The hyperfine ground state of an organic triplet with 11 nuclei

A spin 1, S₁, has H = Σ A S₁·I (model values, MHz) with 2 × ¹H (I = 1/2, A = 30), 2 × ¹⁴N (I = 1, A = 8), 1 × ¹H (I = 1/2, A = 6), 2 × ¹H (I = 1/2, A = 5) and 4 × ¹⁴N (I = 1, A = 2). Bound the lowest energy E₀.

Bounds are rounded outwards (lower ones down, upper ones up), term by term in the sums for δ. Errors come from the printed bounds.

E₀ is at least the sum of the minima of H's parts, and for spins a ≤ b a dot product lies between −a(b+1) and ab. Nucleus by nucleus, E₀ ≥ −2×30×(1/2)×(1 + 1) − 2×8×1×(1 + 1) − 6×(1/2)×(1 + 1) − 2×5×(1/2)×(1 + 1) − 4×2×1×(1 + 1) = −124.

Call the groups' total spins S₂ to S₆. A star of bonds has no sign problem, so by Perron–Frobenius the ground state has each at its largest size, K = 2×1/2 = 1 for S₂, 2×1 = 2 for S₃, 1/2 for S₄, 2×1/2 = 1 for S₅ and 4×1 = 4 for S₆. Lieb–Mattis gives its total spin, S = |1 + 2 + 1/2 + 1 + 4 − 1| = 15/2. The collinear state gives E₀ ≤ −1×(30×1 + 8×2 + 6×1/2 + 5×1 + 2×4) = −62, and group by group E₀ ≥ −30×1×(1 + 1) − 8×1×(2 + 1) − 6×(1/2)×(1 + 1) − 5×1×(1 + 1) − 2×1×(4 + 1) = −110.

Slice the couplings into nested layers, each with one coupling to a sum of spins S(…):
  22 S₁·S₂ ≥ −22×1×(1 + 1) = −44
  2 S₁·S(2,3) ≥ −2×1×(3 + 1) = −8
  S₁·S(2,3,4) ≥ −1×1×(7/2 + 1) = −4.5
  3 S₁·S(2,3,4,5) ≥ −3×1×(9/2 + 1) = −16.5
  2 S₁·S(2…6) ≥ −2×1×(17/2 + 1) = −19
So E₀ ≥ −92.

Split S₁ into 2 spins 1/2, and minimize each alone. For spin 1/2 and A > 0 the ground state has every group up and the central spin down, mixed with single flip-flops. Its energy is −ΣAK/2 − δ, where the secular equation reads δ = Σ A²K/(2ΣAK + 2δ − A). Here 2ΣAK = 124 and A²K = 30²×1 = 900, 8²×2 = 128, 6²×1/2 = 18, 5²×1 = 25, 2²×4 = 16. The right side falls with δ, so upper and lower bounds alternate, starting from half the largest A:
  δ ≤ 15 gives δ ≥ 900/124 + 128/146 + 18/148 + 25/149 + 16/152 ≥ 7.258 + 0.876 + 0.121 + 0.167 + 0.105 = 8.527
  δ ≥ 8.527 gives δ ≤ 900/111.054 + 128/133.054 + 18/135.054 + 25/136.054 + 16/139.054 ≤ 8.105 + 0.963 + 0.134 + 0.184 + 0.116 = 9.502
  δ ≤ 9.502 gives δ ≥ 900/113.004 + 128/135.004 + 18/137.004 + 25/138.004 + 16/141.004 ≥ 7.9643 + 0.9481 + 0.1313 + 0.1811 + 0.1134 = 9.3382
  δ ≥ 9.3382 gives δ ≤ 900/112.6764 + 128/134.6764 + 18/136.6764 + 25/137.6764 + 16/140.6764 ≤ 7.9875 + 0.9505 + 0.1317 + 0.1816 + 0.1138 = 9.3651
So E₀ ≥ −2×(124/4 + 9.3651) = −80.7302.

From above, couple spins of sizes a and b to c (a ⊗ b → c), step by step. In a coupled state Sᵢ acts as gᵢS(X) (projection theorem), with g = 1 at first. Joining X to Y adds the energy G times the product S(X)·S(Y), where G = Σ A gᵢgⱼ over the bonds between them:
  Align S(2,3,4) to 7/2: g = 1/7 for spin 1/2, 2/7 for spin 1 and 4/7 for spin 2.
  Align S(5,6) to 5: g = 1/5 for spin 1 and 4/5 for spin 4.
  S₁ with S(2,3,4), 1 ⊗ 7/2 → 5/2: product (8.75 − 2 − 15.75)/2 = −4.5, G = 30×(2/7) + 8×(4/7) + 6×(1/7) = 14, energy −63; g scales by (2 − 4.5)/8.75 = −2/7 and 9/7.
  S(1,2,3,4) with S(5,6), 5/2 ⊗ 5 → 15/2: product (63.75 − 8.75 − 30)/2 = 12.5, G = 5×(−2/7)×(1/5) + 2×(−2/7)×(4/5) = −26/35, energy −65/7.
So E₀ ≤ −63 − 65/7 = −506/7, with S = 15/2.

Diagonalizing 20 states certifies −79.119 ≤ E₀ ≤ −79.118 MHz. Measured from the upper end, and relative to the 17.118 that it gains below the collinear state, the errors are 262% for nuclei, 180% for groups, 75% for layers, 9.4% for δ and 40% for the coupled state. At total Sᶻ = 15/2, ⟨Sᶻ⟩ ≈ −0.724 for S₁, 0.777 for S₂, 1.963 for S₃, 0.495 for S₄, 0.993 for S₅ and 3.996 for S₆.